Relaxation rate of a birth–death process with self-repressed production

A count n = 0, 1, 2, … rises by one at rate b(n) = 8n²/(n² + 9) + 10/(n + 5) (cooperative self-activation + self-repressed production) and falls by one at rate d(n) = 3n (decay). Bound the generator's gap Δ, with no cut-off on n.

Bounds are rounded outwards (lower ones down, upper ones up). Percentages come from the printed bounds.

For any observable f, the differences f(n+1) − f(n) decay under a tridiagonal matrix whose row n is −d(n), a(n) = b(n) + d(n+1), −b(n+1). Constants drop out, so its lowest level is Δ. A positive trial vector with successive ratios v(n) gives Chen's Barta-type bound Δ ≥ inf κ(n), κ = a(n) − d(n)/v(n−1) − b(n+1)v(n).
With v = 1, κ = (3n⁶ + 39n⁵ + 223n⁴ + 737n³ + 1108n² − 342n + 6840)/[(n + 6)(n + 5)(n² + 9)(n² + 2n + 10)], and runs 38/15, 1.577, 1.640, 2.019, 2.349, 2.573, …. Its least value is at n = 1, so Δ ≥ 1.57.

From π(n+1)/π(n) = b(n)/d(n+1), the equilibrium π runs 0.466, 0.311, 0.128, 0.055, 0.024, 0.010, 0.0038, …, with median 1. Hardy's inequality gives Δ ≥ 1/(4B), where B is the largest product of a tail's probability and the resistance Σ1/(πb) between it and the median. From the unrounded π, the largest on each side are 1/b(0) = 1/2 for n = 0 and 0.0952 × 3.32 for n ≥ 3. So Δ ≥ 1/(4 × 0.5) ≥ 0.500.

To force κ ≥ x, take p(n) = b(n+1)v(n) from the pivots p(n) = a(n) − x − b(n)d(n)/p(n−1). Long values of b, d and a are shown to five digits, but used unrounded:
n | b | d | a | p at x = 2, rounded down | at 2.01, up
0 | 2 | 0 | 5 | 3 | 2.99
1 | 37/15 | 3 | 127/15 | 4 | 3.982
2 | 354/91 | 6 | 1173/91 | 5.054 | 5.019
3 | 5.25 | 9 | 17.25 | 5.9 | 5.826
4 | 1402/225 | 12 | 4777/225 | 6.557 | 6.387
5 | 117/17 | 15 | 423/17 | 7.138 | 6.71
6 | 402/55 | 18 | 1557/55 | 7.877 | 6.692
7 | 1321/174 | 21 | 5497/174 | – | 5.758
8 | 7386/949 | 24 | 34.783 | – | 0.3328
9 | 277/35 | 27 | 1327/35 | – | −606.1
As p(6) ≥ b(7), continue with v = 1. Then κ(7 + j) − 2 ≥ (j⁶ + 55j⁵ + 1271j⁴ + 15661j³ + 107234j² + 380086j + 534364)/[(j + 12)(j + 13)(j² + 16j + 73)(j² + 14j + 58)] ≥ 0, so Δ ≥ 2. The pivot −606.1 shows that a finite block has a level at or below 2.01, so Δ ≤ 2.01.

The same two tests, with x optimized:
pivots kept | tail v | Δ ≥ | Δ ≤ | width over the best upper bound | seconds
2 | 21/20 | 1.66 | 3.51 | 92% | 0.4
4 | 1 | 1.955 | 2.42 | 23% | 0.4
6 | 1 | 1.9963 | 2.092 | 4.8% | 0.3
7 | 1 | 2.0028 | 2.040 | 1.9% | 0.3
9 | 1 | 2.00579 | 2.0099 | 0.20% | 0.3
11 | 1 | 2.00604 | 2.00634 | 0.015% | 0.4
13 | 1 | 2.00605 | 2.00608 | 0.0015% | 0.4

So 2.00605 ≤ Δ ≤ 2.00608, a width of 0.0015% of the upper bound. Hardy reaches 25% of that bound, and v = 1 reaches 78%. The test function n has ⟨b⟩/Var n ≈ 2.75/1.36, about 1.01 times that bound (uncertified).